Five protons in the 0h11/2 shell with an attraction in J = 10 pairs alone: bounds on the lowest I = 17/2 level

Five protons occupy one j = 11/2 orbit, a finite basis of 12 states. In MeV,
H = −n₁₀,
where n_J counts the pairs of angular momentum J = 0, 2, …, 10. The lowest level thus has as many J = 10 pairs as its quantum numbers permit. Bound E, the lowest of the four levels with total spin I = 17/2.

Bounds are rounded outwards (lower ones down, upper ones up), and the certificate's collected terms down. Gaps and percentages come from the printed numbers.

⟨H⟩ depends only on the mean n_J ≥ 0, so minimizing it under any conditions that every state obeys bounds E from below. There are 5·4/2 = 10 pairs, so E ≥ 10·(−1) = −10. Written as a sum over pairs, I² fixes X = 6 n₂ + 20 n₄ + 42 n₆ + 72 n₈ + 110 n₁₀ at I(I + 1) + 5·3·j(j + 1) = 323/4 + 2145/4 = 617. These sum rules give −5.61, at n₀ ≈ 4.39 and n₁₀ ≈ 5.61.

The square of the rank-k multipole operator (k = 2, …, 11) can't be negative. Recoupled into pairs, it is G_k = 5 + 2 Σ R_k(J) n_J ≥ 0, with R_k(J) = −12{11/2 11/2 J; 11/2 11/2 k} (a 6j symbol). With v particles unpaired (the seniority), the quasi-spin Casimir gives n₀ = (5 − v)(9 − v)/24. The levels divide into 1 with v = 3 and 3 with v = 5, so n₀ ≤ 1/2.

Of these 11 inequalities the minimum violates six. Each step imposes the violated one that raises the bound most. Only the closest runners-up are named, and bounds come from the unrounded minima.
1. G₃ = 5 − (6006 n₀ + 3198 n₂ − 1058 n₄ − 2730 n₆ + 294 n₈ + 2574 n₁₀)/3003 is −8.59 there. Imposing G₃ ≥ 0 gives E ≥ −4.92, at n₂ ≈ 1.82, n₄ ≈ 3.27 and n₁₀ ≈ 4.92. In its place, G₁₁ (which was −3.8) would give −5.24, n₀ ≤ 1/2 would give −5.39 and G₅ (which was −7.5) would give −5.40.
2. G₄ = 5 + (6006 n₀ + 1614 n₂ − 2593 n₄ − 525 n₆ + 2373 n₈ − 2871 n₁₀)/3003 is −1.5 there. Imposing G₄ ≥ 0 gives E ≥ −4.79, at n₀ ≈ 1.29, n₄ ≈ 3.37, n₆ ≈ 0.548 and n₁₀ ≈ 4.79.
3. Imposing n₀ ≤ 1/2 gives E ≥ −4.77, at n₀ = 1/2, n₂ ≈ 1.46, n₄ ≈ 2.41, n₆ ≈ 0.865 and n₁₀ ≈ 4.76.
Now all 11 hold. For a certificate, subtract the conditions with rounded multipliers, collect terms, and give all 10 pairs the lowest coefficient:
H ≥ H − 0.1935 G₃ − 0.1118 G₄ − 0.033 (1/2 − n₀) + 0.008396 (X − 617)
≥ −6.7234 + 0.1964 n₀ + 0.1963 n₂ + 0.1962 n₄ + 0.1962 n₆ + 0.5351 n₈ + 0.1963 n₁₀
≥ −6.7234 + 10·0.1962 ≥ −4.77.
Leaving out one group at a time, the linear program falls to −5.39 without the odd-rank G_k, to −4.92 without the even-rank G_k and to −4.79 without seniority.

Trial states in this sector bound E from above. The one of seniority 3, with n_J ≈ 0.50, 0.64, 1.07, 2.39, 2.71, 2.69, gives E ≤ −2.69. One of greatest G₂, with n_J ≈ 0.09, 1.24, 1.95, 1.48, 1.80, 3.44, gives E ≤ −3.44. The best I = 17/2 vector in 21 determinants (20 ms), with n_J ≈ 0.13, 1.16, 1.93, 1.62, 1.71, 3.46, gives E ≤ −3.45. The best vector's excess of 1.32 MeV over −4.77 comes from the certificate's terms (multiplier times value in the unrounded state), led by 0.3389·1.71 for n₈ (44%), 0.1935·2.53 for G₃ (37%) and 0.1118·1.97 for G₄ (17%). The other 2% is rounding and smaller terms.

For O of the form a†a†a† (T1) or a†a†a (T2), the three-body terms of O†O + OO† ≥ 0 cancel, which leaves 28 matrix conditions on the n_J, of size ≤ 6. Step 3 violates eleven, above all T2 at rank 5/2. That one implies 78 n₀ + 47 n₂ + 13 n₄ + 35 n₆ + 171 n₈ − 96 n₁₀ ≥ 0, where step 3 has −288, and this cut alone gives −4.07. With all 28, a minimum (uncertified) has n_J ≈ 0.50, 1.12, 2.00, 1.19, 1.32, 3.86.
conditions | E ≥ | gap | time
sum rules | −5.61 | 216% | <1 ms
linear program | −4.77 | 132% | 1 ms
+ T1 | −4.29 | 84% | 10 ms
+ T2 | −3.87 | 42% | 30 ms
Gaps to the upper bound are shares of the 1 MeV spread of the pair energies. So −3.87 ≤ E ≤ −3.45 MeV, with the lower bound from the T2 row, whose own certificate isn't printed.

Nearby spins have these numbers of levels, two lower bounds and upper bound.
I | levels | linear program | + T1, T2 | E ≤
9/2 | 4 | −4.30 | −3.50 | −3.30
11/2 | 5 | −4.41 | −3.58 | −3.33
13/2 | 4 | −4.50 | −3.66 | −3.33
15/2 | 5 | −4.62 | −3.76 | −3.51
17/2 | 4 | −4.77 | −3.87 | −3.45
19/2 | 4 | −4.92 | −3.99 | −3.79
21/2 | 3 | −5.10 | −4.13 | −3.75
23/2 | 3 | −5.29 | −4.28 | −4.11
A further trial vector, of unrestricted spin, puts the ground state at or below −5.33. Run on all 17 possible spins, listed or not, the linear program leaves 25/2 ≤ I ≤ 35/2 for it, the least bound among the rest being −5.29 at I = 23/2. Adding T1 and T2 proves that I = 35/2, the least bound among the rest being −5.01 at I = 31/2.